An electron in a fourfold-symmetric island with 9 facets

In nm, the crystal is cut out by z ≥ 0, x + z ≤ 5 and x + y + 3z ≤ 14, with their images under x → −x, y → −y and x ↔ y. Bound the lowest eigenvalue λ of the continuum −∇² with hard walls, and the confinement energy 38.1λ/m meV for an effective mass of m = 0.2 electron masses.

Bounds are rounded outwards (lower ones down, upper ones up). Gaps, percentages and energies in meV come from the printed bounds.

facet | copies | corners | area | distance from (0, 0, 2) | copies×area/distance
z = 0 | 1 | (−5, −5, 0), (5, −5, 0), (5, 5, 0), (−5, 5, 0) | 100 | 2 | 50
x + z = 5 | 4 | (5, −5, 0), (5, 5, 0), (1, 1, 4), (1/2, 0, 9/2), (1, −1, 4) | 49√2/2 | 3√2/2 | 196/3
x + y + 3z = 14 | 4 | (0, 0, 14/3), (1/2, 0, 9/2), (1, 1, 4), (0, 1/2, 9/2) | √11/6 | 8√11/11 | 11/12

The volume is 200/3 + 98 + 16/9 = 1498/9, and a ball of that volume has a lower level (Faber–Krahn), so λ ≥ 0.8475. A trial state that is constant on scaled copies of the surface gives λ ≤ π²Σ(area/distance)/(3×volume) ≈ π²×116.25/(3×166.44), at most 2.298.

The section at height z has the area S = 100 − 40z + 4z² for 0 ≤ z ≤ 4, 68 − 24z + 2z² for 4 ≤ z ≤ 9/2 and 392 − 168z + 18z² for 9/2 ≤ z ≤ 14/3. By Faber–Krahn in the plane it costs at least V = (2.4048255…)²π/S, so the lowest level of −f″ + Vf is a lower bound. With each slab's least V, integrate −f″ + Vf = 1.1f downwards from f(14/3) = 0:

down to z | largest S | V ≥ | −f′/f
4.5 | 0.5000 | 36.3 | 7.84
4.25 | 2.125 | 8.54 | 3.50
4 | 4.000 | 4.54 | 2.37
3.75 | 6.250 | 2.90 | 1.78
3.5 | 9.000 | 2.01 | 1.40
3.25 | 12.25 | 1.48 | 1.11
3 | 16.00 | 1.13 | 0.873
2.75 | 20.25 | 0.897 | 0.674
2.5 | 25.00 | 0.726 | 0.496
2.25 | 30.25 | 0.600 | 0.328
2 | 36.00 | 0.504 | 0.164
1.75 | 42.25 | 0.430 | −0.0058
1.5 | 49.00 | 0.370 | −0.191
1.25 | 56.25 | 0.322 | −0.409
1 | 64.00 | 0.283 | −0.688
0.75 | 72.25 | 0.251 | −1.10
0.5 | 81.00 | 0.224 | −1.83
0.25 | 90.25 | 0.201 | −3.86
0 | 100.0 | 0.181 | −264

With no node, λ ≥ 1.1. Among states even under x → −x and y → −y, Liu's Crouzeix–Raviart bound (9365 faces) puts the first two levels above 1.22 and 2.36. Given the second, Lehmann–Goerisch turns each Ritz upper bound into a lower one, here with polynomials on 72 tetrahedra:

degree | functions | lower | upper | gap/upper | time
2 | 80 | 1.326 | 1.407 | 5.8% | 30 ms
3 | 285 | 1.3689 | 1.3715 | 0.19% | 60 ms
4 | 696 | 1.37023 | 1.37045 | 0.016% | 0.1 s
6 | 2424 | 1.370351 | 1.370374 | 0.0017% | 0.6 s

With 1.370351 ≤ λ ≤ 1.370374, the energy is 261.051 to 261.057 meV, of which Faber–Krahn proves 62% and the slices 80%. The lowest level that is odd under x → −x lies in [2.2551, 2.2568], by the same method, so it is 168.54 to 168.87 meV higher.